Density-matrix bounds for quartet BeP as its bond stretches, (7e, 8o)

The bond length is set to r = 1.8, 2.09, 2.5, 3, 3.6, 4.2 and 5.2 Å. At each point H is the Coulomb Hamiltonian of 7 electrons in the 8 natural orbitals of a ⁴A₂ CASSCF/cc-pVTZ solution, with 6 inner orbitals (4 a₁, 1 b₁, 1 b₂) kept full. This finite model is defined by its integrals in double precision, and its lower bounds say nothing about the continuum.

Orbitals at 2.09 Å (C2v labels; main atomic weights; outer means beyond the valence shells):
1 (a₁): σ; P 3s 70%, Be 2s 12%
2 (a₁): σ; P 3p 65%, P 3s 21%
3 (a₁): σ on Be; Be 2s 64%, Be 2p 27%
4 (b₁), 5 (b₂): P 3pπ
6 (a₁): partly outer P dσ
7 (b₁), 8 (b₂): outer P dπ

E(r) is H's lowest quartet eigenvalue, in millihartree (mEh) from −355.321 hartree. The correlation energy will mean its depth below Φ, the high-spin determinant of these orbitals with most weight in that state. How do the lower bounds hold up along this path, and what do they prove about its shape?

Energy bounds are rounded outwards (lower ones down, upper ones up). The gaps and percentages that follow come from the printed numbers, and are rounded up where marked ≤.

⟨H⟩ is linear in the one- and two-electron density matrices (the moments), so its minimum under conditions that every state obeys is a lower bound, here certified in interval arithmetic. The minimizing moments are called the optimum. With annihilators a, occupations n = a†a and their total N, ⟨B†B⟩ ≥ 0 for any linear combination B of monomials aa (D), a†a† (Q) or a†a (G). For aaa (T1) or a†aa (T2), the three-electron terms cancel in ⟨B†B + BB†⟩ ≥ 0. With S_z = S = 3/2, the sum rules are ⟨X(N↑ − 5)⟩ = ⟨X(N↓ − 2)⟩ = ⟨XS₊⟩ = 0 for X = 1 or a†a.

Full CI gives the trial state Ψ (⁴A₂), which is numerically exact, so the gaps below are the lower bounds' own slack.
r | natural occupations | weight of Φ | correlation energy | E ≤
1.8 Å | 1.98 1.95 1.00 1.00 1.00 0.02 0.02 0.02 | 0.96 | 50.4 | −30.468
2.09 Å | 1.98 1.95 1.00 1.00 1.00 0.03 0.02 0.02 | 0.96 | 49.6 | −49.937
2.5 Å | 1.98 1.94 1.00 1.00 1.00 0.05 0.02 0.02 | 0.94 | 52.4 | −29.456
3 Å | 1.97 1.89 1.00 1.00 1.00 0.11 0.02 0.02 | 0.89 | 57.9 | −11.533
3.6 Å | 1.97 1.90 1.00 1.00 1.00 0.10 0.02 0.02 | 0.92 | 47.2 | −11.036
4.2 Å | 1.97 1.89 1.00 1.00 1.00 0.10 0.02 0.02 | 0.92 | 46.4 | −12.403
5.2 Å | 1.97 1.89 1.00 1.00 1.00 0.11 0.02 0.02 | 0.92 | 46.3 | −12.888

Lower bounds, with each gap as a share of the correlation energy:
r | DQ | DQG | DQG+T1 | DQG+T1+T2
1.8 Å | −215.8 (368%) | −36.81 (13%) | −32.95 (4.9%) | −30.558 (0.18%)
2.09 Å | −226.4 (356%) | −55.95 (12%) | −52.32 (4.8%) | −50.034 (0.20%)
2.5 Å | −186.2 (299%) | −37.16 (15%) | −32.52 (5.8%) | −29.592 (0.26%)
3 Å | −189.1 (307%) | −20.20 (15%) | −14.62 (5.3%) | −11.654 (0.21%)
3.6 Å | −217 (436%) | −16.41 (11%) | −12.624 (3.4%) | −11.072 (0.076%)
4.2 Å | −239 (488%) | −16.05 (7.9%) | −13.226 (1.8%) | −12.412 (0.019%)
5.2 Å | −264 (542%) | −15.88 (6.5%) | −13.404 (1.1%) | −12.890 (≤ 0.0044%)
mean seconds | 0.9 | 1.5 | 2.7 | 17

Next is the DQG optimum, uncertified. An eigenvalue is the least value of a condition's mean square over B with coefficients of norm 1 (– if above −10⁻⁵).
r | DQG gap | largest difference from Ψ's occupations | T1 eigenvalue | T2 eigenvalue | gap closed by T1
1.8 Å | 6.342 | 0.015 | −0.0085 | −0.010 | 61%
2.09 Å | 6.013 | 0.0092 | −0.0085 | −0.0095 | 60%
2.5 Å | 7.704 | 0.017 | −0.0089 | −0.018 | 60%
3 Å | 8.667 | 0.024 | −0.017 | −0.030 | 64%
3.6 Å | 5.374 | 0.033 | −0.016 | −0.028 | 70%
4.2 Å | 3.647 | 0.029 | −0.015 | −0.026 | 77%
5.2 Å | 2.992 | 0.025 | −0.013 | −0.023 | 83%

At 2.09 Å, Ψ has the leading weights |22111000⟩ 0.956, |12111100⟩ 0.0052, |20111200⟩ 0.0050 (digits are occupations of that point's natural orbitals, in order). The DQG optimum violates T1, for example on orbitals 1 [σ], 4, 5 [P 3pπ] and 7, 8 [outer P dπ]. Take B₁ = a₅↑a₄↑a₁↓ and B₂ = a₈↑a₇↑a₁↓ (braces are anticommutators).
rounded mean of | Ψ | DQG
{B₁†, B₁} = n₁↓n₄↑n₅↑ + (1−n₁↓)(1−n₄↑)(1−n₅↑) = 1 − n₁↓ − n₄↑ − n₅↑ + n₁↓n₄↑ + n₁↓n₅↑ + n₄↑n₅↑ | 0.9740 | 0.9750
{B₂†, B₂} = n₁↓n₇↑n₈↑ + (1−n₁↓)(1−n₇↑)(1−n₈↑) | 0.0079 | −0.0007
{B₁†, B₂} = [n₁↓ + (1−n₁↓)]a†₄↑a†₅↑a₈↑a₇↑ = a†₄↑a†₅↑a₈↑a₇↑ | 0.0369 | 0.0474
The last column's −0.0007 for B₂ is already impossible, and the cross term makes it worse. For B = B₁ − 12B₂, ⟨B†B + BB†⟩ = 0.9750 − 144×0.0007 − 24×0.0474 = −0.2634, against 1.2260 in Ψ. Alone, this 2×2 block gives E ≥ −55.92, closing 0.5% of the gap.

That optimum also violates T2, for example on orbitals 1 [σ], 4, 5 [P 3pπ], 6 [partly outer P dσ] and 7, 8 [outer P dπ]. Take B₁ = a†₇↑a₅↑a₁↓, B₂ = a†₄↑a₈↑a₆↓ and B₃ = a†₄↑a₈↑a₁↓, with {B₁†, B₂} = 0.
rounded mean of | Ψ | DQG
{B₁†, B₁} = n₁↓n₅↑(1−n₇↑) + (1−n₁↓)(1−n₅↑)n₇↑ = n₇↑ + n₁↓n₅↑ − n₁↓n₇↑ − n₅↑n₇↑ | 0.9690 | 0.9723
{B₂†, B₂} = (1−n₄↑)n₆↓n₈↑ + n₄↑(1−n₆↓)(1−n₈↑) | 0.9703 | 0.9666
{B₃†, B₃} = n₁↓(1−n₄↑)n₈↑ + (1−n₁↓)n₄↑(1−n₈↑) | 0.0105 | 0.0028
{B₁†, B₃} = −[n₁↓ + (1−n₁↓)]a†₄↑a†₅↑a₈↑a₇↑ = −a†₄↑a†₅↑a₈↑a₇↑ | −0.0369 | −0.0474
{B₂†, B₃} = [(1−n₄↑)n₈↑ − n₄↑(1−n₈↑)]a†₆↓a₁↓ = −(n₄↑ − n₈↑)a†₆↓a₁↓ | −0.0369 | −0.0452
For B = B₁ + B₂ + 16B₃, the last column gives ⟨B†B + BB†⟩ = 0.9723 + 0.9666 + 256×0.0028 − 32×0.0474 − 32×0.0452 = −0.3075, against 2.2657 in Ψ. Alone, this 3×3 block gains next to nothing.

At 3 Å, where the DQG gap is largest in mEh, Ψ has the leading weights |22111000⟩ 0.892, |21111100⟩ 0.053, |20111200⟩ 0.022. The DQG optimum violates T1, for example on orbitals 1 [P 3sσ], 4, 5 [P 3pπ] and 7, 8 [outer P dπ]. Take B₁ = a₅↑a₄↑a₁↓ and B₂ = a₈↑a₇↑a₁↓.
rounded mean of | Ψ | DQG
{B₁†, B₁} = n₁↓n₄↑n₅↑ + (1−n₁↓)(1−n₄↑)(1−n₅↑) = 1 − n₁↓ − n₄↑ − n₅↑ + n₁↓n₄↑ + n₁↓n₅↑ + n₄↑n₅↑ | 0.970 | 0.974
{B₂†, B₂} = n₁↓n₇↑n₈↑ + (1−n₁↓)(1−n₇↑)(1−n₈↑) | 0.003 | −0.001
{B₁†, B₂} = [n₁↓ + (1−n₁↓)]a†₄↑a†₅↑a₈↑a₇↑ = a†₄↑a†₅↑a₈↑a₇↑ | −0.027 | −0.064
The last column's −0.001 for B₂ is already impossible, and the cross term makes it worse. For B = B₁ + 9B₂, ⟨B†B + BB†⟩ = 0.974 − 81×0.001 − 18×0.064 = −0.259, against 0.727 in Ψ. Alone, this 2×2 block gives E ≥ −19.95, closing 2.9% of the gap.

That optimum also violates T2, for example on orbitals 1 [P 3sσ], 2 [σ], 3 [σ*] and 6 [Be 2pσ]. Take B₁ = a†₁↓a₆↑a₃↓ and B₂ = a†₁↓a₃↑a₂↓.
rounded mean of | Ψ | DQG
{B₁†, B₁} = (1−n₁↓)n₃↓n₆↑ + n₁↓(1−n₃↓)(1−n₆↑) = n₁↓ − n₁↓n₃↓ − n₁↓n₆↑ + n₃↓n₆↑ | 0.907 | 0.921
{B₂†, B₂} = (1−n₁↓)n₂↓n₃↑ + n₁↓(1−n₂↓)(1−n₃↑) | 0.043 | 0.027
{B₁†, B₂} = [(1−n₁↓) + n₁↓]a†₃↓a†₆↑a₃↑a₂↓ = a†₃↓a†₆↑a₃↑a₂↓ | 0.156 | 0.173
In the last column the cross term's size exceeds the Cauchy–Schwarz limit √(0.921×0.027) = 0.158. For B = B₁ − 5B₂, ⟨B†B + BB†⟩ = 0.921 + 25×0.027 − 10×0.173 = −0.134, against 0.422 in Ψ. Alone, this 2×2 block gives E ≥ −20.12, closing 0.9% of the gap.

At 5.2 Å, Ψ has the leading weights |22111000⟩ 0.919, |20111200⟩ 0.052, |12210010⟩ 0.0064. The DQG optimum violates T2, for example on orbitals 1 [P 3sσ], 2 [Be 2sσ], 5 [P 3pσ] and 6 [Be 2pσ]. Take B₁ = a†₆↑a₂↓a₁↓ and B₂ = a†₅↑a₅↓a₁↓.
rounded mean of | Ψ | DQG
{B₁†, B₁} = n₁↓n₂↓(1−n₆↑) + (1−n₁↓)(1−n₂↓)n₆↑ = n₆↑ + n₁↓n₂↓ − n₁↓n₆↑ − n₂↓n₆↑ | 0.922 | 0.936
{B₂†, B₂} = n₁↓(1−n₅↑)n₅↓ + (1−n₁↓)n₅↑(1−n₅↓) | 0.002 | 0.000
{B₁†, B₂} = −[n₁↓ + (1−n₁↓)]a†₂↓a†₅↑a₆↑a₅↓ = −a†₂↓a†₅↑a₆↑a₅↓ | −0.001 | −0.082
In the last column B₂ has a mean square of about zero, which by Cauchy–Schwarz leaves no room for such a cross term. For B = B₁ + 7B₂, ⟨B†B + BB†⟩ = 0.936 + 49×0.000 − 14×0.082 = −0.212, against 1.006 in Ψ. Alone, this 2×2 block, the better of two tried, gives E ≥ −15.85, closing 1.0% of the gap.

One point's lower bound and another's upper bound enclose E(5.2 Å) − E(2.09 Å), which the trial energies put at 37.049.
conditions | at least | at most | width over that
DQG | −15.88 − (−49.937) = 34.057 | −12.888 − (−55.95) = 43.062 | 24%
DQG+T1 | −13.404 − (−49.937) = 36.533 | −12.888 − (−52.32) = 39.432 | 7.8%
DQG+T1+T2 | −12.890 − (−49.937) = 37.047 | −12.888 − (−50.034) = 37.146 | 0.27%
DQG proves that 2.09 Å is the lowest of these points in this orbital space, whereas DQ cannot rule out 1.8 Å, 2.5 Å, 3 Å, 3.6 Å, 4.2 Å or 5.2 Å.